The order of the low levels of He₄⁶⁺ (centred triangle, R = 2 bohr)

Two electrons move in the continuum around fixed nuclei: He(2), He(3) and He(4) form an equilateral triangle, at a distance R from He(1) at its centre, where R = 2. In atomic units Ĥ = h₁ + h₂ + 1/r₁₂, with h = −∇²/2 − 2/r_He(1) − 2/r_He(2) − 2/r_He(3) − 2/r_He(4). Energies omit the nuclear repulsion, 3·4/2 + 3·4/3.464 ≈ 9.464. The point group is D3h, with He(1) at (0, 0, 0), He(2) at (2.00, 0, 0), He(3) at (−1.00, 1.73, 0) and He(4) at (−1.00, −1.73, 0). Levels are numbered 1¹A₁′, 2¹A₁′, … in each sector. How much of their order can be proved?

Bounds are rounded outwards (lower ones down, upper ones up). Gaps come from the printed numbers.

The states of h below −1.82 are counted by the eigenvalues above 1 of its Birman–Schwinger kernel. Expanding that in 1540 Sturmians, with a bound on the rest, shows that eigenvalue number 19 is at most 0.971, so there are only 18: 5×a₁′ + 4×e′ + 2×a₂″ + e″ + a₂′. Gaussian orbitals |i⟩ approximate those, and e′ + a₁′ more allow for correlation. Bounds on their residuals prove h ≥ Σ eᵢ|i⟩⟨i| − 1.82(1 − P), where P projects on all 21. These are the main ones used below, with their radius about the centre of charge, their mean inverse distance from each kind of centre (which shows where they sit) and their e:

orbital | √⟨r²⟩ | ⟨1/r_He(1)⟩ | ⟨1/r_He(2)⟩ | e
1a₁′ | 0.971 | 1.88 | 0.53 | −5.043
1e′ | 2.01 | 0.55 | 0.86 | −4.200
2a₁′ | 2.01 | 0.80 | 0.85 | −4.017
1a₂″ | 1.74 | 0.73 | 0.44 | −2.974
2e′ | 1.9 | 0.69 | 0.52 | −2.834
3a₁′ | 2.2 | 0.71 | 0.46 | −2.465
1e″ | 2.4 | 0.49 | 0.43 | −2.332

Without repulsion a configuration has its bare energy, the sum of its e. A state with an electron outside P is only known to lie above −5.043 − 1.82 = −6.863, a ceiling on every bound from these orbitals. Bazley's projection restores part of the repulsion: by Cauchy–Schwarz, 1/r₁₂ is at least the operator that is (Q r₁₂ Q)⁻¹ on a set Q of configurations and 0 elsewhere, so that replacement lowers every level. Here Q holds all 441 products, and the true Ĥ in the same space gives upper bounds (22 s). Each gap is relative to the level's distance below the one-electron ion at −5.041.

level | leading configuration (uncertified) | its bare energy | lower | upper | gap
1¹A₁′ | (1a₁′)² 83% | −5.043 − 5.043 = −10.086 | −9.193 | −9.131 | 1.5%
1³E′ | 1a₁′ 1e′ 98% | −5.043 − 4.200 = −9.243 | −8.770 | −8.756 | 0.38%
1¹E′ | 1a₁′ 1e′ 96% | −5.043 − 4.200 = −9.243 | −8.705 | −8.680 | 0.69%
1³A₁′ | 1a₁′ 2a₁′ over 99% | −5.043 − 4.017 = −9.060 | −8.572 | −8.553 | 0.54%
2¹A₁′ | 1a₁′ 2a₁′ 73% | −5.043 − 4.017 = −9.060 | −8.383 | −8.296 | 2.7%
1³A₂′ | (1e′)² over 99% | −4.200 − 4.200 = −8.400 | −8.082 | −8.076 | 0.20%
2¹E′ | (1e′)² 71% | −4.200 − 4.200 = −8.400 | −8.017 | −8.006 | 0.37%
2³E′ | 1e′ 2a₁′ 98% | −4.200 − 4.017 = −8.217 | −7.878 | −7.867 | 0.39%
3¹A₁′ | (1e′)² 46% | −4.200 − 4.200 = −8.400 | −7.827 | −7.789 | 1.4%
1³A₂″ | 1a₁′ 1a₂″ 97% | −5.043 − 2.974 = −8.017 | −7.475 | −7.442 | 1.4%
1¹A₂″ | 1a₁′ 1a₂″ 93% | −5.043 − 2.974 = −8.017 | −7.407 | −7.340 | 2.9%
3¹E′ | 1a₁′ 2e′ 63% | −5.043 − 2.834 = −7.877 | −7.363 | −7.272 | 4.1%
3³E′ | 1a₁′ 2e′ 97% | −5.043 − 2.834 = −7.877 | −7.354 | −7.315 | 1.7%
4¹A₁′ | (2a₁′)² 45% | −4.017 − 4.017 = −8.034 | −7.295 | −7.165 | 6.1%
4¹E′ | 1e′ 2a₁′ 45% | −4.200 − 4.017 = −8.217 | −7.265 | −7.140 | 6.0%
2³A₁′ | 1a₁′ 3a₁′ 96% | −5.043 − 2.465 = −7.508 | −7.050 | −7.017 | 1.7%
5¹A₁′ | 1a₁′ 3a₁′ 79% | −5.043 − 2.465 = −7.508 | −7.003 | −6.939 | 3.4%
1¹E″ | 1a₁′ 1e″ 88% | −5.043 − 2.332 = −7.375 | −6.958 | −6.910 | 2.6%
1³E″ | 1a₁′ 1e″ 98% | −5.043 − 2.332 = −7.375 | −6.956 | −6.905 | 2.7%

The same calculation puts every other level at −6.863 or above, so exactly 6·1 + 5·2 + 4·3 + 4·6 = 52 states lie lower, counting each level's spin and spatial degeneracy. The proved order is 1¹A₁′ < 1³E′ < 1¹E′ < 1³A₁′ < 2¹A₁′ < 1³A₂′ < 2¹E′ < 2³E′ < 3¹A₁′ < 1³A₂″ < {1¹A₂″, 3¹E′, 3³E′, 4¹A₁′, 4¹E′} < 2³A₁′ < {5¹A₁′, 1¹E″, 1³E″}, with chains of overlapping enclosures in braces. Within braces, 1¹A₂″ and 3³E′ lie below 4¹A₁′ and 4¹E′; 3¹E′ lies below 4¹E′.

Separate Temple–Lehmann bounds with correlated Gaussians narrow 1¹A₁′ to [−9.13934, −9.139173], 1³E′ to [−8.757820, −8.757471], 1¹E′ to [−8.684441, −8.683831], 2¹A₁′ to [−8.30955, −8.30917] and 3¹A₁′ to [−7.7966, −7.7955].

Where one configuration makes up at least half of both a triplet and a singlet of the same symmetry, the best of these enclosures test Hund's rule. The means are those of the pure configuration in each spin:

configuration | levels | ⟨r₁₂⟩ | ⟨1/r₁₂⟩ | singlet − triplet | lower level
1a₁′ 1e′ | 1³E′, 1¹E′ | 2.24, 1.98 | 0.499, 0.613 | [0.073030, 0.073989] | triplet
1a₁′ 2a₁′ | 1³A₁′, 2¹A₁′ | 2.15, 2.02 | 0.511, 0.743 | [0.24345, 0.26283] | triplet
1a₁′ 1a₂″ | 1³A₂″, 1¹A₂″ | 1.95, 1.74 | 0.600, 0.741 | [0.035, 0.135] | triplet
1a₁′ 2e′ | 3³E′, 3¹E′ | 2.02, 1.89 | 0.581, 0.704 | [−0.048, 0.082] | undecided
1a₁′ 3a₁′ | 2³A₁′, 5¹A₁′ | 2.27, 2.23 | 0.509, 0.614 | [0.014, 0.111] | triplet
1a₁′ 1e″ | 1³E″, 1¹E″ | 2.42, 2.40 | 0.472, 0.493 | [−0.053, 0.046] | undecided